Forces and potentials from energy bounds for ¹Σ⁺ and ³Σ⁺ in LiHe₃⁷⁺ (line, R = 1 bohr)

Two electrons move in the continuum around fixed nuclei: He(1), Li, He(2) and He(3) lie on a line in that order, with spacing R, where R = 1. In atomic units Ĥ = h₁ + h₂ + 1/r₁₂, with h = −∇²/2 − 2/r_He(1) − 3/r_Li − 2/r_He(2) − 2/r_He(3). Energies omit the nuclear repulsion, 4/1 + 2·6/1 + 4/2 + 6/2 + 4/3 ≈ 22.333. The point group is C∞v, of whose rotations about the z axis only multiples of 45° are used to sort the states. In each of the sectors ¹Σ⁺ (totally symmetric) and ³Σ⁺, the levels are E₀ ≤ E₁ ≤ …, with each multiplet counted once. What does an enclosure of E₀ prove about the exact state?

Bounds are rounded outwards (lower ones and ρ down, upper ones up), and the factor 2λ + 2c − s is rounded up. Relative widths come from the printed numbers.

Certified lower bounds on the levels of h include −9.605 (1σ), −7.395 (2σ), −5.995 (3σ) and −5.021 (4σ). Their sums bound the levels of Ĥ, as the repulsion is positive. Bazley's projection, 1/r₁₂ ≥ (Q r₁₂ Q)⁻¹ with Q spanned by the pairs of 35 orbitals, restores part of it:

sector | some low configurations without repulsion | Bazley's E₀ ≥ | Bazley's E₁ ≥
¹Σ⁺ | (1σ)² −19.210, 1σ 2σ −17.000, 1σ 3σ −15.600 | −17.694 | −15.971
³Σ⁺ | 1σ 2σ −17.000, 1σ 3σ −15.600, 1σ 4σ −14.626 | −16.222 | −14.837

A normalized ψ of K correlated Gaussians has λ = ⟨Ĥ⟩ and r = (Ĥ − λ)ψ. Even with half its kinetic energy, h is certified to stay above −15.8. So with T the electrons' kinetic energy and any s > 0, Ĥ + c ≥ (T + s)/2 for c = 31.6 + s/2. Given ρ ≤ E₁ and μ ≥ ⟨r|(Ĥ + c)⁻¹|r⟩, the weighted Temple inequality bounds λ − E₀ by ε = μ(ρ + c)/(ρ − λ). Where Bazley's bound on E₀ is closer, ε is the distance to that. The part χ of ψ orthogonal to the exact state lies above ρ and has ⟨χ|Ĥ − E₀|χ⟩ ≤ ε, so ‖χ‖² ≤ b = ε/(ρ − λ) and ⟨χ|T|χ⟩ ≤ τ = 2ε + (2λ + 2c − s)b. By hydrogen's inequality ⟨χ|1/r|χ⟩ ≤ ‖χ‖‖∇χ‖, its 1/r₁₂ is at most √(bτ), and its Σ1/r over both electrons twice that. For an operator A ≥ 0, √⟨A⟩ obeys the triangle inequality, so the exact mean lies between the two values (√⟨ψ|A|ψ⟩ ± √⟨χ|A|χ⟩)², once the larger is divided by 1 − b. Each step is rounded outwards, with μ covering the rounding of λ, and each ± has one more unit in its last digit for the rounding of the root before it.

¹Σ⁺ has ρ = −15.971, s = 5 and c = 34.1. Some smaller bases give:

K | λ | μ | ε | b | τ | √(T in ψ) ± √τ | exact T
32 | −17.570 | 0.0138 | 0.124 | 0.0776 | 2.43 | 2.71 ± 1.57 | [1, 20]
64 | −17.5754 | 0.00227 | 0.0257 | 0.0161 | 0.504 | 2.713 ± 0.711 | [4.0, 12.0]
128 | −17.57626 | 0.000263 | 0.00298 | 0.00186 | 0.0582 | 2.713 ± 0.243 | [6.1, 8.8]

At K = 256 (36 s), λ = −17.576348 and μ = 2.33×10⁻⁵. Rounding up, ε = 0.000264, b = 0.000264/1.605348 = 0.000165, τ = 2·0.000264 + 28.05·0.000165 = 0.00516 and √(bτ) = 0.000923.

A | mean in ψ | its root ± √(bound in χ) | exact mean | relative width
T | 7.36174 | 2.7133 ± 0.0720 | [6.97, 7.76] | 11%
1/r₁₂ | 1.46355 | 1.2098 ± 0.0305 | [1.39, 1.54] | 10%
Σ1/r_He(1) | 1.94126 | 1.3933 ± 0.0431 | [1.82, 2.07] | 13%
Σ1/r_Li | 5.07598 | 2.2530 ± 0.0431 | [4.88, 5.28] | 7.9%
Σ1/r_He(2) | 2.49258 | 1.5788 ± 0.0431 | [2.35, 2.64] | 12%
Σ1/r_He(3) | 1.15300 | 1.0738 ± 0.0431 | [1.06, 1.25] | 16%

³Σ⁺ has ρ = −14.837, s = 5 and c = 34.1. Some smaller bases give:

K | λ | μ | ε | b | τ | √(T in ψ) ± √τ | exact T
32 | −16.194 | 0.0196 | 0.028 | 0.0207 | 0.694 | 2.744 ± 0.835 | [3.6, 13.1]
64 | −16.2017 | 0.00334 | 0.0203 | 0.0149 | 0.500 | 2.745 ± 0.709 | [4.1, 12.2]
128 | −16.20294 | 0.000382 | 0.00539 | 0.00395 | 0.133 | 2.745 ± 0.366 | [5.6, 9.8]

At K = 256 (36 s), λ = −16.203070 and μ = 3.70×10⁻⁵. Rounding up, ε = 0.000522, b = 0.000522/1.366070 = 0.000383, τ = 2·0.000522 + 30.80·0.000383 = 0.0129 and √(bτ) = 0.00223.

A | mean in ψ | its root ± √(bound in χ) | exact mean | relative width
T | 7.5377 | 2.745 ± 0.115 | [6.9, 8.2] | 17%
1/r₁₂ | 0.76279 | 0.8734 ± 0.0474 | [0.68, 0.85] | 22%
Σ1/r_He(1) | 1.69815 | 1.3031 ± 0.0669 | [1.52, 1.88] | 21%
Σ1/r_Li | 3.82670 | 1.9562 ± 0.0669 | [3.56, 4.10] | 14%
Σ1/r_He(2) | 3.02267 | 1.7386 ± 0.0669 | [2.79, 3.27] | 16%
Σ1/r_He(3) | 1.79089 | 1.3382 ± 0.0669 | [1.61, 1.98] | 21%

The total energy E is E₀ ∈ [λ − ε, λ] plus the centres' own [22.3333, 22.3334]. The virial theorem gives the force on a uniform stretch, −R dE/dR = E + ⟨T⟩:

state | E | E + ⟨T⟩ | dE/dR | the frame tends to
¹Σ⁺ | [4.7566, 4.7571] | [11.7266, 12.5171] | [−12.52, −11.72] | expand
³Σ⁺ | [6.1297, 6.1304] | [13.0297, 14.3304] | [−14.4, −13.0] | expand

The exact means are ordered (with overlapping ones in braces) as follows.
T: {³Σ⁺, ¹Σ⁺}
1/r₁₂: ³Σ⁺ < ¹Σ⁺
Σ1/r_He(1): {³Σ⁺, ¹Σ⁺}
Σ1/r_Li: ³Σ⁺ < ¹Σ⁺
Σ1/r_He(2): ¹Σ⁺ < ³Σ⁺
Σ1/r_He(3): ¹Σ⁺ < ³Σ⁺